Cutting an 11-site piece of the triangular lattice into fragments: lower bounds in the Hubbard model

The sites, with one orbital each, lie on a triangular grid:

 1   2   3       4   5
   6   7   8   9  10
            11

The 17 nearest-neighbour bonds are 1–2–3, 4–5, 6–7–8–9–10, 1–6, 2–6, 2–7, 3–7, 3–8, 4–9, 4–10, 5–10, 8–11 and 9–11. The Hamiltonian is H = −t Σ hᵢⱼ + U Σ nᵢ↑nᵢ↓, where hᵢⱼ = Σσ (c†ᵢσ cⱼσ + h.c.) hops along a bond. Here t = −1 and U = 6, so energies are in units of |t|.

We bound E₀, the lowest energy of this finite lattice model with nine electrons, using interacting pieces of at most five sites.

Bounds are rounded outwards (lower ones down, upper ones up), unless marked “about”. Gaps and percentages come from the printed numbers.

From above, the best determinant found gives −7.067 and a Lanczos vector of spin 1/2 over 152,460 determinants gives E₀ ≤ −8.293, with a hopping energy of −10.4. For a lower bound, put xᵢ = nᵢ − 1 and qᵢ = xᵢ²/2. Since Σxᵢ = −2, the on-site terms equal 6Σqᵢ − 6, and any multiple μ(Σxᵢ + 2) can be subtracted. If H is cut into pieces, E₀ is at least the sum of their lowest eigenvalues, each taken over all electron numbers N and spins S (Anderson's bound).

Start with the bonds. Each term is shared equally among those of the 17 pieces that contain it. Here μ = −3.6, which leaves a constant of 1.2. Like pieces share a row.

piece | how many | N, S | energy ≥
h₁₂ + 3q₁ + 1.5q₂ + 1.8x₁ + 0.9x₂ | 3 | 2, 0 | −1.23130
h₁₆ + 3q₁ + 2q₆ + 1.8x₁ + 1.2x₆ | 3 | 1, 1/2 | −1.25125
h₂₃ + 1.5q₂ + 2q₃ + 0.9x₂ + 1.2x₃ | 7 | 2, 0 | −1.31687
h₂₇ + 1.5(q₂ + q₇) + 0.9(x₂ + x₇) | 3 | 2, 0 | −1.38601
h₄,₁₀ + 2(q₄ + q₁₀) + 1.2(x₄ + x₁₀) | 1 | 2, 0 | −1.23607

So E₀ ≥ 1.2 − 3×1.23130 − 3×1.25125 − 7×1.31687 − 3×1.38601 − 1.23607 = −20.85984. The pieces' ground states disagree: ⟨q₁⟩ is 0.144 in {1, 2} but 0.262 in {1, 6} (the symmetry-averaged trial state has 0.125). Moving a little of a term to the piece where it contributes the higher energy raises the sum.

The next table tunes the shares, then adds a free-electron piece that spans the whole graph (its minimum is −Σ|one-electron levels|), and then lets overlapping pieces trade terms Sᵢ·Sⱼ, xᵢxⱼ and longer hops that cancel in the sum. Each entry has its own tuned μ. A piece that lies inside a larger one is dropped.

pieces | how many | sites in each | equal | tuned | free piece | trades | gap/hopping energy | seconds
bonds | 17 | 2 | −20.86 | −20.45 | −12.47 | −12.47 | 40% | 1
stars (a site and its neighbours) | 5 | 4–5 | −9.87 | −9.30 | −9.30 | −9.14 | 8.1% | 2.7
connected triples | 25 | 3 | −14.50 | −10.40 | −10.36 | −10.30 | 19% | 4.8
triangles | 7 | 3 | −11.08 | −10.40 | −10.36 | −10.34 | 20% | 0.7
connected sets of four | 35 | 4 | −13.51 | −9.49 | −9.49 | −9.38 | 10% | 19
fused triangles (joined in pairs where they share a bond) | 5 | 3–4 | −9.93 | −9.54 | −9.54 | −9.52 | 12% | 0.9

For the stars, the three steps remove 36%, 0% and 10% of the equal shares' gap. Without the free piece, the tuned bonds do worse than simply dropping U, which gives about −13.75.

Here is a whole certificate on the stars, with the shares from the column “tuned” rounded. Here μ = −1.8, which leaves a constant of −2.4. A piece's slack is its mean in the trial state less its bound.

piece | copies | N, S | energy ≥ | slack
h₁₂ + h₁₆ + 0.4(h₂₃ + h₂₇) + 0.8h₂₆ + 0.2h₃₇ + 0.5h₆₇ + 6q₁ + 4.6q₂ + 1.3q₃ + 4.1q₆ + 0.9q₇ + 1.8x₁ + 1.6x₂ + 0.3x₃ + 1.1x₆ − 0.1x₇ | 1 | 4, 0 | −1.630 | 0.177
0.6(h₂₃ + h₂₇) + 0.2h₂₆ + 0.7(h₃₇ + h₇₈) + 0.8h₃₈ + 0.5h₆₇ + 1.4q₂ + 4.6q₃ + 1.9q₆ + 4.7q₇ + 1.8q₈ + 0.2x₂ + 1.5x₃ + 0.7x₆ + 1.8x₇ + 0.3x₈ | 1 | 4, 0 | −1.770 | 0.343
0.1h₃₇ + 0.2h₃₈ + 0.3h₇₈ + 0.6h₈₉ + 0.7(h₈,₁₁ + h₉,₁₁) + 0.1q₃ + 0.4q₇ + 3.2q₈ + 1.7q₉ + 3.8q₁₁ + 0.1x₇ + 1.2x₈ + 0.5x₉ + 1.1x₁₁ | 1 | 5, 1/2 | −1.207 | 0.256
h₄₅ + h₄,₁₀ + h₅,₁₀ + 0.9(h₄₉ + h₉,₁₀) + 5.9(q₄ + q₁₀) + 6q₅ + 2.7q₉ + 1.8(x₄ + x₅ + x₁₀) + 0.8x₉ | 1 | 3, 1/2 | −1.806 | 0.149
0.1(h₄₉ + h₉,₁₀) + 0.4h₈₉ + 0.3(h₈,₁₁ + h₉,₁₁) + 0.1(q₄ + q₁₀) + q₈ + 1.6q₉ + 2.2q₁₁ + 0.3x₈ + 0.5x₉ + 0.7x₁₁ | 1 | 5, 1/2 | −0.554 | 0.148

So E₀ ≥ −2.4 − 1.630 − 1.770 − 1.207 − 1.806 − 0.554 = −9.367. The slacks add up to 1.073, which is this certificate's gap up to rounding, and 32% of that lies in the piece on {2, 3, 6, 7, 8}. The best entry in the table of all the cuts gives −9.14 ≤ E₀ ≤ −8.293.